Testing seven moments of three boson modes

The a are boson annihilation operators. Does any state have these means?
  (a) ⟨a₁a₂⟩ = −0.7, ⟨a₂a₃⟩ = −0.1, ⟨a₂†a₂⟩ = 1.9, ⟨a₃†a₃⟩ = 0.72, ⟨a₁a₂²a₃⟩ = 0.8, ⟨a₁†a₂†a₁a₂⟩ = 0.6, ⟨a₂†a₃†a₂a₃⟩ = 0.2
  (b) ⟨a₁a₂⟩ = −0.2, ⟨a₂a₃⟩ = −0.3, ⟨a₂†a₂⟩ = 0.5, ⟨a₃†a₃⟩ = 0, ⟨a₁a₂²a₃⟩ = 0.4, ⟨a₁†a₂†a₁a₂⟩ = 0.1, ⟨a₂†a₃†a₂a₃⟩ = 0.1
  (c) ⟨a₁a₂⟩ = −0.2, ⟨a₂a₃⟩ = 0.3, ⟨a₂†a₂⟩ = 1.32, ⟨a₃†a₃⟩ = 0.74, ⟨a₁a₂²a₃⟩ = 0.2, ⟨a₁†a₂†a₁a₂⟩ = 0.04, ⟨a₂†a₃†a₂a₃⟩ = 0.64
  (d) ⟨a₁a₂⟩ = 0.04, ⟨a₂a₃⟩ = −0.08, ⟨a₂†a₂⟩ = 0.2, ⟨a₃†a₃⟩ = 1.46, ⟨a₁a₂²a₃⟩ = 0, ⟨a₁†a₂†a₁a₂⟩ = 0.02, ⟨a₂†a₃†a₂a₃⟩ = 0.08

(a) For A = x₁ + x₂·a₁a₂ + x₃·a₂†a₃† with real x, every state has ⟨A†A⟩ = xᵀMx ≥ 0. Here Mᵢⱼ is the real part of ⟨Oᵢ†Oⱼ⟩, for the operators O in A. The given means are real, so the adjoint of each operator has the same mean:
  M₁₁ = 1; M₁₂ = ⟨a₁a₂⟩; M₁₃ = ⟨a₂a₃⟩
  M₂₂ = ⟨a₁†a₂†a₁a₂⟩; M₂₃ = ⟨a₁a₂²a₃⟩
  M₃₃ = 1 + ⟨a₂†a₂⟩ + ⟨a₃†a₃⟩ + ⟨a₂†a₃†a₂a₃⟩
With the given numbers, M = [[1, −0.7, −0.1], [−0.7, 0.6, 0.8], [−0.1, 0.8, 3.82]]. No principal 2 × 2 minor is negative. Completing squares,
  50xᵀMx = (5/6)(−7x₁ + 6x₂ + 8x₃)² + (5/66)(11x₁ + 50x₃)² − (569/11)x₃².

The squared forms are independent, so a negative coefficient makes xᵀMx negative for some x, and no state has these means. For example, A = 3 + 4a₁a₂ − a₂†a₃† demands 10 + 24⟨a₁a₂⟩ − 6⟨a₂a₃⟩ + ⟨a₂†a₂⟩ + ⟨a₃†a₃⟩ − 8⟨a₁a₂²a₃⟩ + 16⟨a₁†a₂†a₁a₂⟩ + ⟨a₂†a₃†a₂a₃⟩ ≥ 0, but 10 + 24·(−0.7) − 6·(−0.1) + 1.9 + 0.72 − 8·0.8 + 16·0.6 + 0.2 = −0.18.

(b) With the given numbers, M = [[1, −0.2, −0.3], [−0.2, 0.1, 0.4], [−0.3, 0.4, 1.6]]. Completing squares,
  10xᵀMx = (−2x₁ + x₂ + 4x₃)² + (1/6)(6x₁ + 5x₃)² − (25/6)x₃².

No state has these means: A = 1 + 5a₁a₂ − a₂†a₃† demands 2 + 10⟨a₁a₂⟩ − 2⟨a₂a₃⟩ + ⟨a₂†a₂⟩ + ⟨a₃†a₃⟩ − 10⟨a₁a₂²a₃⟩ + 25⟨a₁†a₂†a₁a₂⟩ + ⟨a₂†a₃†a₂a₃⟩ ≥ 0, but 2 + 10·(−0.2) − 2·(−0.3) + 0.5 − 10·0.4 + 25·0.1 + 0.1 = −0.3.

(c) With the given numbers, M = [[1, −0.2, 0.3], [−0.2, 0.04, 0.2], [0.3, 0.2, 3.7]]. Completing squares,
  50xᵀMx = 2(−5x₁ + x₂ + 5x₃)² + (5/27)(13x₁ + 27x₃)² − (845/27)x₁².

No state has these means: A = 2 + 8a₁a₂ − a₂†a₃† demands 5 + 32⟨a₁a₂⟩ − 4⟨a₂a₃⟩ + ⟨a₂†a₂⟩ + ⟨a₃†a₃⟩ − 16⟨a₁a₂²a₃⟩ + 64⟨a₁†a₂†a₁a₂⟩ + ⟨a₂†a₃†a₂a₃⟩ ≥ 0, but 5 + 32·(−0.2) − 4·0.3 + 1.32 + 0.74 − 16·0.2 + 64·0.04 + 0.64 = −0.54.

(d) With the given numbers, M = [[1, 0.04, −0.08], [0.04, 0.02, 0], [−0.08, 0, 2.74]]. Completing squares,
  50xᵀMx = (2x₁ + x₂)² + (2/23)(23x₁ − 2x₃)² + (3143/23)x₃².

No square has a negative coefficient, which proves nothing by itself. But the means are those of (2 + a₁† + a₂† + 2a₃† + a₁†a₂† − a₁†a₃† − 2a₂†a₃† + a₂†² + 4a₃†²)|0⟩, of squared norm 50.